From density inequalities to an energy bound: Rn⁶⁺

The radon ion Rn⁶⁺ has 80 electrons and a fixed nucleus, with H = Σᵢ(−½∇ᵢ² − 86/rᵢ) + W (continuum, nonrelativistic, atomic units), where W sums 1/rᵢⱼ over 3160 pairs. A state with density ρ has kinetic energy T ≥ K∫ρ^(5/3) with K = 2.235 (Lieb–Thirring, with Frank, Hundertmark, Jex and Nam's constant), and ⟨W⟩ ≥ D(ρ) − C∫ρ^(4/3) with C = 1.68 (Lieb–Oxford), where D is the Hartree energy. Use them to bound Rn⁶⁺'s lowest energy E.

Bounds are rounded outwards (lower ones down, upper ones up). Gaps and percentages come from the printed numbers.

The Hartree–Fock determinant [Xe] 4f¹⁴ 5d¹⁰ 6s² ¹S gives E ≤ −21859. It has T = 21859 against K∫ρ^(5/3) = 16252, and a repulsion 385 below its Hartree energy against the allowance C∫ρ^(4/3) = 844 (ρ spherically averaged). So Lieb–Thirring gives away 5607, or 26% of T, and Lieb–Oxford 459.

Without W, Lieb–Thirring gives E ≥ −1.471 × 86² × 80^(1/3) ≥ −46879, where the exact shells give −86²(2/2 + 8/8 + 18/18 + 32/32 + 20/50) ≥ −32543. To keep W, use D(ρ) ≥ ∫Vρ − D(σ), which drops D(ρ − σ) ≥ 0. Here σ is a sum of Gaussians of charges q and radii a, with the potential V = Σq erf(r/a)/r. Then E ≥ 80μ − D(σ) + ∫min[Kρ^(5/3) − Cρ^(4/3) − (86/r − V + μ)ρ], minimized over ρ at each point. With (q, a) = (2, 0.01), (11.1, 0.049), (30, 0.16), (36, 0.49) and μ = −5, E ≥ −33343. That is still 800 below the bare shells.

Instead, apply Lieb–Thirring only to a share ε of T, just to tame the concave term, and keep the rest exact. As f(ρ) = εKρ^(5/3) − Cρ^(4/3) ≥ −C²ρ/(4εK), that costs about εT + 80C²/(4εK) = 21859ε + 25.3/ε, which suggests ε ≈ 0.034. The full bound is best at ε = 0.033, which leaves 80 electrons in h = −0.4835∇² − 86/r + V − C²/(0.132K), a shift of about 9.57. Then (q, a) = (1.2, 0.01), (5.4, 0.039), (15.3, 0.11), (33.6, 0.3), (24.3, 0.85) gives D(σ) ≤ 8519.14 (the unrounded sum of self-energies near 57.4, 298, 849, 1501, 277 and cross terms near 182, 188, 152, 38.7, 799, 677, 174, 1815, 489, 1022) and, per electron, the lower bounds 1s² −3296.65, 2s² −567.17, 2p⁶ −546.42, 3s² −145.42, 3p⁶ −135.70, 3d¹⁰ −117.78, 4s² −42.22, 4p⁶ −37.95, 4d¹⁰ −30.11, 4f¹⁴ −19.41, 5s² −17.12, 5p⁶ −15.62, 5d¹⁰ −13.13, 6s² −12.02, so E ≥ −14457.28 − 8519.14 ≥ −22977.

A better line under f is a tangent to its convex envelope g, taken at the local value of σ: f(ρ) ≥ g(σ) + g′(σ)(ρ − σ). For ε = 0.049, g = f above ρ = (C/(2εK))³ = 451, where the determinant has about 21 electrons. Now h = −0.4755∇² − 86/r + V + g′(σ), with (q, a) = (0.17, 0.0052), (1.2, 0.012), (5.4, 0.042), (15.1, 0.11), (34.1, 0.3), (23.7, 0.84). The tables give its terms at a few radii (adding V's parts as rounded), and then its filled levels beside the unscreened ones.

r | σ | V | g′(σ)
0.01 | 82300 | 17 + 91 + 142 + 154 + 128 + 32 = 564 | 248
0.03 | 10200 | 6 + 40 + 124 + 151 + 128 + 32 = 481 | 37.3
0.1 | 1150 | 2 + 12 + 54 + 121 + 124 + 32 = 345 | −3.43
0.3 | 91 | 0.6 + 4.0 + 18.0 + 50.3 + 95.8 + 30.5 = 199.2 | −6.44
1 | 1.74 | 0.2 + 1.2 + 5.4 + 15.1 + 34.1 + 21.5 = 77.5 | −6.44
3 | under 0.001 | 0.06 + 0.40 + 1.80 + 5.03 + 11.37 + 7.90 = 26.56 | −6.44

subshell | electrons | −86²/(1.902n²) | determinant's orbital energy | level ≥
1s | 2 | −3889 | −3233 | −3169.03
2s | 2 | −972 | −559 | −551.00
2p | 6 | −972 | −539 | −533.40
3s | 2 | −432 | −141 | −140.82
3p | 6 | −432 | −131 | −132.18
3d | 10 | −432 | −113 | −115.75
4s | 2 | −243 | −36.4 | −38.73
4p | 6 | −243 | −32.0 | −34.75
4d | 10 | −243 | −23.9 | −27.22
4f | 14 | −243 | −12.6 | −16.75
5s | 2 | −156 | −9.40 | −13.99
5p | 6 | −156 | −7.71 | −12.56
5d | 10 | −156 | −4.80 | −10.13
6s | 2 | −108 | −2.93 | −8.97

With D(σ) ≤ 8563.24 (the unrounded sum of self-energies near 2.22, 47.9, 277, 827, 1546, 267 and cross terms near 17.6, 24.5, 26.3, 21.8, 5.41, 167, 185, 154, 38.2, 781, 686, 172, 1818, 477, 1022) and ∫[σg′(σ) − g(σ)] ≤ 305.89, E ≥ −13887.92 − 8563.24 − 305.89 ≥ −22758. Other shares, with σ refitted, give:

ε | constant shift: E ≥ | tangent: E ≥ | gain
0.01 | −24221 | −24217 | 4
0.02 | −23179 | −23132 | 47
0.1 | −24117 | −22950 | 1167
0.2 | −26974 | −23557 | 3417

Evaluating each step in the determinant splits the gap (uncertified):

step | constant, ε = 0.033 | tangent, ε = 0.049
Lieb–Oxford | 459 | 459
Lieb–Thirring on εT | 185 | 275
replacing f by a line | 458 | 153
D(ρ − σ) | 2 | 2
the rest (orbital relaxation, mesh and rounding) | 14 | 10

The pointwise, constant and tangent bounds miss the determinant by 53%, 5.1% and 4.1% of its energy. In the last, Lieb–Oxford causes 51% of the gap. The bound −22758 closes 92% of the bare shells' gap. Onsager's smearing, which needs no share of T, gives the best bound, E ≥ −22232. The pointwise, constant and tangent bounds took 0.5, 1 and 7 seconds, but the constant one started from the σ of Onsager's bound, which took 9.